Local energies of the spin-(½, 1) XXZ chain with a field along z

Each cell n ∈ ℤ has spins aₙ and bₙ of lengths ½ and 1 (ħ = 1), and

H = Σₙ [−(aˣₙbˣₙ + aʸₙbʸₙ) − (bˣₙaˣₙ₊₁ + bʸₙaʸₙ₊₁) + 0.5 (aᶻₙbᶻₙ + bᶻₙaᶻₙ₊₁) − 0.25 (aᶻₙ + bᶻₙ)].

Bound the ground-state energy per cell, e, by Barta's inequality with Jastrow functions.

Bounds are rounded outwards (lower ones down, upper ones and ⟨H⟩ up). Gaps come from the printed bounds.

No off-diagonal element in the z basis is positive. The ground state is then nonnegative, so for any ψ > 0, e is an average of the local energy Hψ/ψ per cell over configurations, and at least its minimum. For spins of length s and z component m, put ψ = φ Π √binomial(2s, s + m). A step from m to m ± 1 then contributes s ∓ m in place of a square root. A pattern lists the sites in the order a₁, b₁, a₂, … and repeats. In patterns, +, 0 and − are m = 1, 0 and −1.

For φ = 1 the local energy is 0.125 on ↑+, −1.125 on ↑0, −2.375 on ↑−, −2.625 on ↓+ and −1.75 on ↑0↑−, and a search of all patterns finds nothing lower than −2.625.

For φ = Πₙ u^((bᶻₙ)²), lowering aᶻₙ and raising bᶻₙ multiplies φ by u^(2bᶻₙ + 1); lowering bᶻₙ and raising aᶻₙ₊₁, by u^(−2bᶻₙ + 1) (with the values before the move).

pattern | local energy | at u = 5/3
↑+ | 0.125 | 0.1250
↑0 | −0.125 − u | −1.7917
↑− | −0.375 − 2u⁻¹ | −1.5750
↓+ | −0.625 − 2u⁻¹ | −1.8250
↑0↑− | −0.25 − u⁻¹ − 0.5u | −1.6833

Each piece of the local energy depends on at most two consecutive spins, so a configuration is a path through overlapping words, and the lowest is a cycle. The table shows a few, including the lowest from a search of them all, the pattern ↓+, so e ≥ −1.825.

For φ = Πₙ u^(bᶻₙ) v^(2 (aᶻₙbᶻₙ + bᶻₙaᶻₙ₊₁)), lowering aᶻₙ and raising bᶻₙ multiplies φ by u v^(−2bᶻₙ₋₁ − 2bᶻₙ + 2aᶻₙ₊₁ − 1); lowering bᶻₙ and raising aᶻₙ₊₁, by u⁻¹ v^(−2aᶻₙ + 2bᶻₙ + 2bᶻₙ₊₁ − 1).

pattern | local energy | at u = 9/8, v = 5/6
↑+ | 0.125 | 0.1250
↑0 | −0.125 − u | −1.2500
↑− | −0.375 − 2uv⁴ | −1.4601
↓+ | −0.625 − 2u⁻¹v⁴ | −1.48234
↑+↓− | −0.5(u⁻¹v⁻² + uv⁻²) | −1.4500

With words of four spins, the search finds no cycle below the pattern ↓+, so e ≥ −1.4824.

A matrix-product state of bond dimension 32 gives e ≤ −1.326. Each row below optimizes one factor for every product of z components of its type, but for the conserved total, whose factor affects only ⟨H⟩ and is tuned for that. Distances count places in the order above. The factors printed above were simplified, so a row of the same type can do better. A gap is the distance to −1.326 as a fraction of |e| ≈ 1.326.

products | factors | e ≥ | gap | some lowest patterns | ⟨H⟩ in ψ | time without ⟨H⟩
one site | 2 | −1.812 | 37% | ↑0, ↑−, ↓+ | −0.948 | 0.01 s
pairs, distance ≤ 1 | 4 | −1.473 | 11% | ↑−, ↓+, ↑0↓0 | −1.215 | 0.02 s
pairs, distance ≤ 2 | 6 | −1.424 | 7.4% | ↓+, ↑+↓−, ↑0↓0 | −1.240 | 0.04 s
pairs, distance ≤ 3 | 8 | −1.404 | 5.9% | ↓+, ↑+↓+↓−, ↑0↑0↓0 | −1.279 | 0.07 s
pairs, distance ≤ 4 | 10 | −1.391 | 4.9% | ↓+, ↑+↑0↓0, ↑0↑0↓+↓0 | −1.282 | 0.3 s
degree ≤ 4, distance ≤ 1 | 6 | −1.470 | 11% | ↓+, ↑+↓−, ↑0↑− | −1.216 | 0.02 s
degree ≤ 4, distance ≤ 2 | 16 | −1.391 | 4.9% | ↓+, ↑0↑0↓0, ↑+↑0↓+↓0 | −1.239 | 0.1 s

So local energies and that state give −1.391 ≤ e ≤ −1.326. The lower bound comes from the optimized factors of the row “pairs, distance ≤ 4”, by a separate certificate that is not printed. For comparison, locally translation-invariant density matrices on seven spins give e ≥ −1.341 (2 s), a gap of 0.015, which is 4.3 times narrower than the 0.065 of local energies. Altogether, with those density matrices, −1.341 ≤ e ≤ −1.326.